Free energy of the Ising antiferromagnet in a field on a two-dimensional net with coordination 2, 3 and 4

The infinite net has sites A, B, C and D in each cell (x,y). The bonds are A–B, A–B(−1,0), A–D(0,−1), B–C, C–D, D–D(1,0) and their translates, where a bare letter means cell 0. Each site has a spin + or −, and δᵢⱼ is 1 for equal spins and 0 otherwise, while uᵢ is 1 for + and 0 for −. The Boltzmann weight has a factor (1/5)^δᵢⱼ for each bond and 5^uᵢ for each site. Up to a shift of the energy's zero, that is H = −ΣJσᵢσⱼ − hΣσᵢ with βJ = −0.805 and βh = 0.805. Z sums these weights on a box of N sites with free boundaries. Bound p = lim (ln Z)/N, which is −βf per site.

Bounds are rounded outwards (lower ones down, upper ones up). Gaps and percentages come from the printed numbers.

Label sublattices by x mod 2, and give the states +, − independent probabilities (214/215, 1/215) on A₀; (22/23, 1/23) on A₁; (1/20, 19/20) on B₀; (1/14, 13/14) on B₁; (76/77, 1/77) on C₀; (6/7, 1/7) on C₁; (1/49, 48/49) on D₀; (8/9, 1/9) on D₁. By Gibbs–Bogoliubov, p is at least any state's entropy plus its mean log weight, here 0.1990 + 0.3159 ln(1/5) + 0.6033 ln 5, so p ≥ 0.6615.

Order the sites by y, then x, then letter, and write the weight as a product of one factor W per site, which depends on that site and on a few earlier ones, its shield. Summing over the last site turns its W into a number R(shield), and so on backwards, so each site multiplies Z by between min R and max R. Moving a positive factor from some sites in one W to their translates in another leaves p unchanged, and can make R more even. Each site is numbered 0, and its shield 1, 2, … is the first k of its list, but always includes those before the semicolon, with which it interacts.
A: B(−1,0), D(0,−1); D(1,−1), D(−1,0), D(2,−1), D(3,−1), D(4,−1), D(−2,0), D(5,−1)
B: A; D(1,−1), D(−1,0), D(2,−1), D(3,−1), D(4,−1), D(−2,0), D(5,−1), D(−3,0)
C: B; D(−1,0), D(2,−1), D(1,−1), D(3,−1), D(−2,0), D(4,−1), D(5,−1), D(−3,0)
D: C, D(−1,0); D(2,−1), B, D(1,−1), D(3,−1), D(−2,0), D(4,−1), D(5,−1)

With nothing moved, only the sites that interact with site 0 matter.
A: W = (1/5)^(−u₀ + δ₀₁ + δ₀₂), so R(++) = R(+−) = R(−+) = 1/5 + 1 = 6/5, R(−−) = 5 + 1/25 = 126/25.
B: W = (1/5)^(−u₀ + δ₀₁), so R(+) = 2, R(−) = 5 + 1/5 = 26/5.
C: W = (1/5)^(−u₀ + δ₀₁), so R(+) = 2, R(−) = 5 + 1/5 = 26/5.
D: W = (1/5)^(−u₀ + δ₀₁ + δ₀₂), so R(++) = R(+−) = R(−+) = 1/5 + 1 = 6/5, R(−−) = 5 + 1/25 = 126/25.
Hence 6/5 × 2 × 2 × 6/5 ≤ e^(4p) ≤ 126/25 × 26/5 × 26/5 × 126/25, and 0.437 ≤ p ≤ 1.634.

At k = 1, move factors from 1 of A to 0 of B; 2 of A to 0 of D; 1 of C to 0 of B; 1 of D to 0 of C and 2 of D to 0 of D.
A: W = (1/5)^(−u₀ + δ₀₁ + δ₀₂) · 2^(u₁ + u₂), so R(++) = 4/5 + 4 = 24/5, R(+−) = R(−+) = 2 + 2/5 = 12/5, R(−−) = 5 + 1/25 = 126/25.
B: W = (1/5)^(−u₀ + δ₀₁) · (1/2)^u₀ · (3/7)^u₀, so R(+) = 3/14 + 1 = 17/14, R(−) = 15/14 + 1/5 = 89/70.
C: W = (1/5)^(−u₀ + δ₀₁) · (7/3)^u₁ · (3/4)^u₀, so R(+) = 7/4 + 7/3 = 49/12, R(−) = 15/4 + 1/5 = 79/20.
D: W = (1/5)^(−u₀ + δ₀₁ + δ₀₂) · (1/2)^u₀ · (4/3)^(−u₀ + u₁ + u₂), so R(++) = 2/15 + 16/9 = 86/45, R(+−) = R(−+) = 1/2 + 4/15 = 23/30, R(−−) = 15/8 + 1/25 = 383/200.
Hence 12/5 × 17/14 × 79/20 × 23/30 ≤ e^(4p) ≤ 126/25 × 89/70 × 49/12 × 383/200, and 0.544 ≤ p ≤ 0.979.

At k = 2, move factors from 1,2 of A to 0,2 of B; 1,2 of D to 0,2 of C; 1 of A to 0 of B; 2 of A to 0 of D; 1 of C to 0 of B; 2 of C to 0 of D; 1 of D to 0 of C and 2 of D to 0 of D.
A: W = (1/5)^(−u₀ + δ₀₁ + δ₀₂) · (11/23)^(−u₁ − u₂ + δ₁₂), so R(++) = R(+−) = R(−+) = 23/55 + 23/11 = 138/55, R(−−) = 55/23 + 11/575 = 1386/575.
B: W = (1/5)^(−u₀ + δ₀₁) · (23/11)^(−u₀ + δ₀₂) · (1/2)^u₀, so R(++) = 0.500 + 1 = 1.500, R(+−) = 0.239 + 2.091 = 2.330, R(−+) = 2.500 + 0.200 = 2.700, R(−−) = 1.196 + 0.418 = 1.614.
C: W = (1/5)^(−u₀ + δ₀₁) · (12/5)^δ₀₂ · 2^u₁ · (8/11)^u₂ · (9/13)^u₀, so R(++) = 1728/715 + 16/11 = 2768/715, R(+−) = 18/13 + 24/5 = 402/65, R(−+) = 864/143 + 8/55 = 4424/715, R(−−) = 45/13 + 12/25 = 1281/325.
D: W = (1/5)^(−u₀ + δ₀₁ + δ₀₂) · (5/12)^δ₁₂ · (11/23)^u₀ · (11/8)^u₀ · (13/9)^(−u₀ + u₁ + u₂), so R(++) = 0.0792 + 0.8693 = 0.9485, R(+−) = R(−+) = 0.6576 + 0.2889 = 0.9465, R(−−) = 0.94847 + 0.01667 ≈ 0.9651.
Hence, rounding outwards, 1386/575 × 1.500 × 2768/715 × 0.9464 ≤ e^(4p) ≤ 138/55 × 2.700 × 4424/715 × 0.9652, and 0.645 ≤ p ≤ 0.926.

Next, arbitrary moved factors are optimized for each side separately, the lower one by a local search. The upper bound is then the Markov entropy decomposition, which replaces the entropy per site by that of a site given its shield. Gaps are relative to Δ = p − 0.2908, the gain over uniformly random states, which is 0.475 at the midpoint of the best bounds.
k | shield states | p ≥ | p ≤ | gap/Δ | time
1 | 12 | 0.698 | 0.940 | 51% | 0.07 s
2 | 16 | 0.725 | 0.886 | 34% | 0.08 s
3 | 32 | 0.744 | 0.798 | 11% | 0.09 s
4 | 64 | 0.757 | 0.777 | 4.2% | 0.1 s
5 | 128 | 0.7633 | 0.7711 | 1.6% | 0.1 s
6 | 256 | 0.7640 | 0.7707 | 1.4% | 0.2 s
7 | 512 | 0.7646 | 0.7674 | 0.59% | 0.4 s
8 | 1,024 | 0.7650 | 0.7669 | 0.40% | 1 s
9 | 2,048 | 0.7652 | 0.7667 | 0.32% | 8 s

The Bethe approximation, 0.7897, lies 4.8% of Δ above the best upper bound. At k = 7, the upper bound is 1.634 with nothing moved, 0.9397 with one-site factors, 0.7774 with pairs, 0.7681 with triples and 0.7674 with four-site factors, as with all factors.

The local distribution that attains the k = 9 upper bound has, uncertified, ⟨δᵢⱼ⟩ = 0.238 and ⟨uᵢ⟩ = 0.586, against 0.211 and 0.603 in the product state. With the weight 5^(uᵢ) changed to w^(uᵢ), the bounds on p are these.
w | product state ≥ | k = 7 ≥ | k = 7 ≤
2 | 0.123 | 0.2470 | 0.2512
3 | 0.358 | 0.4708 | 0.4744
4 | 0.527 | 0.6347 | 0.6378
5 | 0.661 | 0.7646 | 0.7674
6 | 0.772 | 0.8724 | 0.8749
8 | 0.948 | 1.0456 | 1.0478
15 | 1.344 | 1.4372 | 1.4385